Adsorbed layer on the checkerboard lattice, with V₁, V₂, V₄, W₁ and W₂

The infinite checkerboard lattice consists of the integer points (x, y) with x + y odd, with metric R² = x² + y². Only symmetries that also keep the grid of points with x and y both even count. Each site has an occupation n = 0 or 1, and H = Σ V nᵢnⱼ + Σ W nᵢnⱼnₖ, counting each pair once, with couplings labelled by symmetry class. The particles model adatoms on the bridge sites of an fcc(100) face, ignoring any lower symmetry of the substrate. W₁ acts on every image of the right triangle (−1,0), (1,0), (0,1) (2 per site). W₂ acts on every image of the right triangle (1,0), (0,1), (2,1) (2 per site).

class | R² | example | pairs per site
1 | 2 | (1,0) to (0,1) | 2
2 | 4 | (−1,0) to (1,0) | 1
4 | 10 | (3,0) to (0,1) | 4

Bound the least energy per site E₀ at each coverage θ from 0 to 1, for (V₁, V₂, V₄, W₁, W₂) = (3, 1, 1, 1, −1), (6, 1, −1, −2, 1), (8, −2, −1, 1, 1), (5, 2, −1, −1, 1) and (5, 1, 1, −1, 1).

With spatial averages θ = ⟨n⟩, P = ⟨nᵢnⱼ⟩ and T = ⟨nᵢnⱼnₖ⟩, the energy per site is E = 2V₁P₁ + V₂P₂ + 4V₄P₄ + 2W₁T₁ + 2W₂T₂. An inequality that holds in every state of a small cluster can be averaged over all the cluster's symmetry images. That makes it a linear constraint on these moments in any configuration, periodic or not. Below, a, b, c, … are the values on a cluster's sites, in order, and brackets give the classes of their pairs. Coexisting domains of two structures attain the chord between their points (θ, E). Kanamori's method proves a chord to be E₀ by writing E minus the chord as a sum of nonnegative terms.

For (3, 1, 1, 1, −1), E = 6P₁ + P₂ + 4P₄ + 2T₁ − 2T₂. A search of periodic cells suggests these structures, with moments (θ, P₁, P₂, P₄, T₁, T₂):
I: the empty lattice; (0, 0, 0, 0, 0, 0); E = 0
II: particles only at (1,0), with periods (2,2), (2,−2) (4-site √2×√2 cell); (1/4, 0, 0, 0, 0, 0); E = 0
III: particles only where x ≡ 0 mod 2 (2-site cell); (1/2, 0, 1/2, 0, 0, 0); E = 1/2
IV: vacancies only where y ≡ 1 mod 4 (4-site cell); (3/4, 1/2, 1/2, 1/2, 1/4, 1/2); E = 5
V: the full lattice; (1, 1, 1, 1, 1, 1); E = 11

On the right triangle a (1,0), b (0,1), c (2,1) [ab, ac in class 1; abc in T₂], ⟨ab(1−c) + ac(1−b)⟩ = 2P₁ − 2T₂, so L₁ = P₁ − T₂ ≥ 0.
Chord I–II is exact, as E = 2L₁ + 4P₁ + P₂ + 4P₄ + 2T₁ ≥ 0.
On the 4-site cluster a (0,−1), b (1,0), c (3,0), d (0,1) [ab, bd in class 1; ad, bc in 2; ac, cd in 4], the integer N = a+b+c+d has ⟨N⟩ = 4θ and ⟨N²⟩ = 4θ + 4P₁ + 4P₂ + 4P₄, so (N−1)(N−2) ≥ 0 gives L₂ = 1 − 4θ + 2P₁ + 2P₂ + 2P₄ ≥ 0.
Chord II–III is exact, as E − (2θ − 1/2) = 2L₁ + (1/2)L₂ + 3P₁ + 3P₄ + 2T₁ ≥ 0.
On (3,0), (0,1) [in class 4], L₃ = ⟨(1−a)(1−b)⟩ = 1 − 2θ + P₄ ≥ 0.
On (1,0), (0,1) [in class 1], L₄ = ⟨(1−a)(1−b)⟩ = 1 − 2θ + P₁ ≥ 0.
On (−1,0), (1,0), (0,1) [ac, bc in 1; ab in 2; abc in T₁], ⟨a(1−b)(1−c) + b(1−a)(1−c)⟩ = 2θ − 2P₁ − 2P₂ + 2T₁, so L₅ = θ − P₁ − P₂ + T₁ ≥ 0.
On the sites of L₂, N = a+b+c+d has ⟨N⟩ = 4θ and ⟨N²⟩ = 4θ + 4P₁ + 4P₂ + 4P₄, so (N−2)(N−3) ≥ 0 gives L₆ = 3 − 8θ + 2P₁ + 2P₂ + 2P₄ ≥ 0.
Chord III–IV is exact, as E − (18θ − 17/2) = 2L₁ + L₃ + 3L₄ + 2L₅ + (3/2)L₆ ≥ 0.
On (−1,0), (1,0) [in class 2], L₇ = ⟨(1−a)(1−b)⟩ = 1 − 2θ + P₂ ≥ 0.
Chord IV–V is exact, as E − (24θ − 13) = 2L₁ + 4L₃ + 6L₄ + 2L₅ + 3L₇ ≥ 0.

So at chemical potential μ the ground state has θ = 1/4 for 0 < μ < 2, θ = 1/2 for 2 < μ < 18 and θ = 3/4 for 18 < μ < 24. A linear program at fixed θ also bounds E₀, starting from the range that the one-site moment leaves each term alone (Fréchet's inequalities). The table gives its bound at the θ of II, III and IV as larger clusters are admitted, and the worst gap there, relative to the 9/4 by which III beats a random arrangement with the same θ, which has E = 11/4.

θ | 1/4 | 1/2 | 3/4 | gap
each term alone (Fréchet) | −1/2 | −1 | 9/2 | 67%
plus L on ≤ 3 sites | 0 | 0 | 5 | 22%
plus L on ≤ 4 sites | 0 | 1/2 | 5 | 0

For (6, 1, −1, −2, 1), E = 12P₁ + P₂ − 4P₄ − 4T₁ + 2T₂. The candidates are:
I: θ = 0, E = 0
VI: particles only where 3x + y ≡ 1 mod 8 (8-site cell); (1/4, 0, 0, 1/8, 0, 0); E = −1/2
VII: particles only where y ≡ 0 mod 3 (6-site cell); (1/3, 0, 1/6, 1/6, 0, 0); E = −1/2
VIII: particles only where 3x + y ≡ 1, 3 mod 8 (8-site cell); (1/2, 1/8, 1/4, 3/8, 0, 0); E = 1/4
IX: vacancies only at (0,−1), (3,0), (0,1), (1,4), with periods (4,4), (4,−4) (16-site 2√2×2√2 cell); (3/4, 1/2, 5/8, 5/8, 3/8, 1/4); E = 25/8
V: θ = 1, E = 7

On (−1,0), (1,0), (0,1) [ac, bc in class 1; abc in T₁], ⟨ac(1−b) + bc(1−a)⟩ = 2P₁ − 2T₁, so L₈ = P₁ − T₁ ≥ 0.
On the sites of L₂, N = a+b−c+d has ⟨N⟩ = 2θ and ⟨N²⟩ = 4θ + 4P₁ − 4P₄, so N(N−1) ≥ 0 gives L₉ = θ + 2P₁ − 2P₄ ≥ 0.
Chord I–VI is exact, as E + 2θ = 4L₈ + 2L₉ + 4P₁ + P₂ + 2T₂ ≥ 0.
On the square a (0,−1), b (−1,0), c (1,0), d (0,1), add these lines, whose means follow the arrows:
  −4(a + b + c + d) → −16θ
  4(ab + ac + bd + cd) → 16P₁
  4(ad + bc) → 8P₂
  −3(abc + abd + acd + bcd) → −12T₁
Over 2⁴ states the least sum is −4, so L₁₀ = 1 − 4θ + 4P₁ + 2P₂ − 3T₁ ≥ 0.
Chord VI–VII is exact, as E + 1/2 = (5/2)L₈ + 2L₉ + (1/2)L₁₀ + (7/2)P₁ + 2T₂ ≥ 0.
On (1,0), (3,0), (0,1) [ac in 1; ab in 2; bc in 4], (a−b+c)(a−b+c−1) ≥ 0 gives L₁₁ = θ + P₁ − P₂ − P₄ ≥ 0.
Chord VII–VIII is exact, as E − ((9/2)θ − 2) = (1/2)L₉ + 2L₁₀ + 3L₁₁ + 2T₁ + 2T₂ ≥ 0.
On the sites of L₅, L₁₂ = ⟨(1−a)(1−b)(1−c)⟩ = 1 − 3θ + 2P₁ + P₂ − T₁ ≥ 0.
On the sites of L₂, N = a+b−c+d has ⟨N⟩ = 2θ and ⟨N²⟩ = 4θ + 4P₁ − 4P₄, so (N−1)(N−2) ≥ 0 gives L₁₃ = 1 − θ + 2P₁ − 2P₄ ≥ 0.
On the square a (1,0), b (0,1), c (2,1), d (1,2), add:
  −(a + b + c + d) → −4θ
  abc + abd + acd + bcd → 4T₂
Over 2⁴ states the least sum is −2, so L₁₄ = 1 − 2θ + 2T₂ ≥ 0.
Chord VIII–IX is exact, as E − ((23/2)θ − 11/2) = 3L₁₁ + 4L₁₂ + (1/2)L₁₃ + L₁₄ ≥ 0.
On the sites of L₁, L₁₅ = ⟨a(1−b)(1−c)⟩ = θ − 2P₁ + T₂ ≥ 0.
Chord IX–V is exact, as E − ((31/2)θ − 17/2) = 4L₄ + 3L₁₁ + 4L₁₂ + (1/2)L₁₃ + 2L₁₅ ≥ 0.
So θ = 1/4 for −2 < μ < 0, θ = 1/3 for 0 < μ < 9/2, θ = 1/2 for 9/2 < μ < 23/2 and θ = 3/4 for 23/2 < μ < 31/2. At θ = 1/2 the linear program's bound, with Fréchet's inequalities always kept, drops from 1/4 to −1/2 without L₁₁. No other single L matters there.

For (8, −2, −1, 1, 1), E = 16P₁ − 2P₂ − 4P₄ + 2T₁ + 2T₂. The candidates are:
I: θ = 0, E = 0
VII: θ = 1/3, E = −1
III: θ = 1/2, E = −1
X: vacancies only where y ≡ 0 mod 3 (6-site cell); (2/3, 1/3, 1/2, 1/2, 1/6, 1/6); E = 3
XI: vacancies only where 3x + y ≡ 1 mod 8 (8-site cell); (3/4, 1/2, 1/2, 5/8, 1/4, 1/4); E = 11/2
V: θ = 1, E = 14

Chord I–VII is exact, as E + 3θ = L₉ + 2L₁₁ + 12P₁ + 2T₁ + 2T₂ ≥ 0.
Chord VII–III is exact, as E + 1 = L₁₀ + 4L₁₁ + 8P₁ + 5T₁ + 2T₂ ≥ 0.
On the square a (0,−1), b (−1,0), c (1,0), d (0,1) [ab, ac, bd, cd in 1; ad, bc in 2], N = a+b+c+d has ⟨N⟩ = 4θ and ⟨N²⟩ = 4θ + 8P₁ + 4P₂, so (N−2)(N−3) ≥ 0 gives L₁₆ = 3 − 8θ + 4P₁ + 2P₂ ≥ 0.
Chord III–X is exact, as E − (24θ − 13) = 6L₄ + 2L₅ + 4L₁₁ + L₁₄ + 2L₁₆ ≥ 0.
Chord X–XI is exact, as E − (30θ − 17) = 14L₄ + 2L₅ + 2L₁₃ + L₁₄ ≥ 0.
Chord XI–V is exact, as E − (34θ − 20) = 18L₄ + 2L₅ + 2L₁₃ + 2L₁₅ ≥ 0.
So θ = 1/3 for −3 < μ < 0, θ = 1/2 for 0 < μ < 24, θ = 2/3 for 24 < μ < 30 and θ = 3/4 for 30 < μ < 34. At θ = 1/2 the linear program's bound drops from −1 to −2 without L₁₁. No other single L matters there.

For (5, 2, −1, −1, 1), E = 10P₁ + 2P₂ − 4P₄ − 2T₁ + 2T₂. The candidates are:
I: θ = 0, E = 0
VI: θ = 1/4, E = −1/2
VII: θ = 1/3, E = −1/3
VIII: θ = 1/2, E = 1/4
X: θ = 2/3, E = 7/3
XI: θ = 3/4, E = 7/2
V: θ = 1, E = 8

Chord I–VI is exact, as E + 2θ = 2L₈ + 2L₉ + 4P₁ + 2P₂ + 2T₂ ≥ 0.
Chord VI–VII is exact, as E − (2θ − 1) = 2L₉ + L₁₀ + 2P₁ + T₁ + 2T₂ ≥ 0.
Chord VII–VIII is exact, as E − ((7/2)θ − 3/2) = (3/2)L₉ + (3/2)L₁₀ + L₁₁ + (5/2)T₁ + 2T₂ ≥ 0.
Chord VIII–X is exact, as E − ((25/2)θ − 6) = L₁₁ + 2L₁₂ + (3/2)L₁₃ + L₁₄ + (1/2)L₁₆ ≥ 0.
Chord X–XI is exact, as E − (14θ − 7) = 2L₄ + 2L₁₂ + 2L₁₃ + L₁₄ ≥ 0.
Chord XI–V is exact, as E − (18θ − 10) = 6L₄ + 2L₁₂ + 2L₁₃ + 2L₁₅ ≥ 0.
So θ = 1/4 for −2 < μ < 2, θ = 1/3 for 2 < μ < 7/2, θ = 1/2 for 7/2 < μ < 25/2, θ = 2/3 for 25/2 < μ < 14 and θ = 3/4 for 14 < μ < 18. At θ = 1/2 the linear program's bound drops from 1/4 to 0 without L₁₁. No other single L matters there.

For (5, 1, 1, −1, 1), E = 10P₁ + P₂ + 4P₄ − 2T₁ + 2T₂. The candidates are:
I: θ = 0, E = 0
II: θ = 1/4, E = 0
III: θ = 1/2, E = 1/2
XII: vacancies only where y ≡ 0 mod 4 (4-site cell); (3/4, 1/2, 3/4, 1/2, 1/2, 1/4); E = 29/4
V: θ = 1, E = 15

Chord I–II is exact, as E = 2L₈ + 8P₁ + P₂ + 4P₄ + 2T₂ ≥ 0.
Chord II–III is exact, as E − (2θ − 1/2) = (1/2)L₂ + 2L₈ + 7P₁ + 3P₄ + 2T₂ ≥ 0.
Chord III–XII is exact, as E − (27θ − 13) = 4L₃ + (15/2)L₄ + (1/2)L₈ + (1/2)L₁₀ + L₁₄ ≥ 0.
Chord XII–V is exact, as E − (31θ − 16) = 5L₃ + 9L₄ + L₁₁ + 2L₁₂ + 2L₁₅ ≥ 0.
So θ = 1/4 for 0 < μ < 2, θ = 1/2 for 2 < μ < 27 and θ = 3/4 for 27 < μ < 31.

The searches whose results were kept took 0.8 s.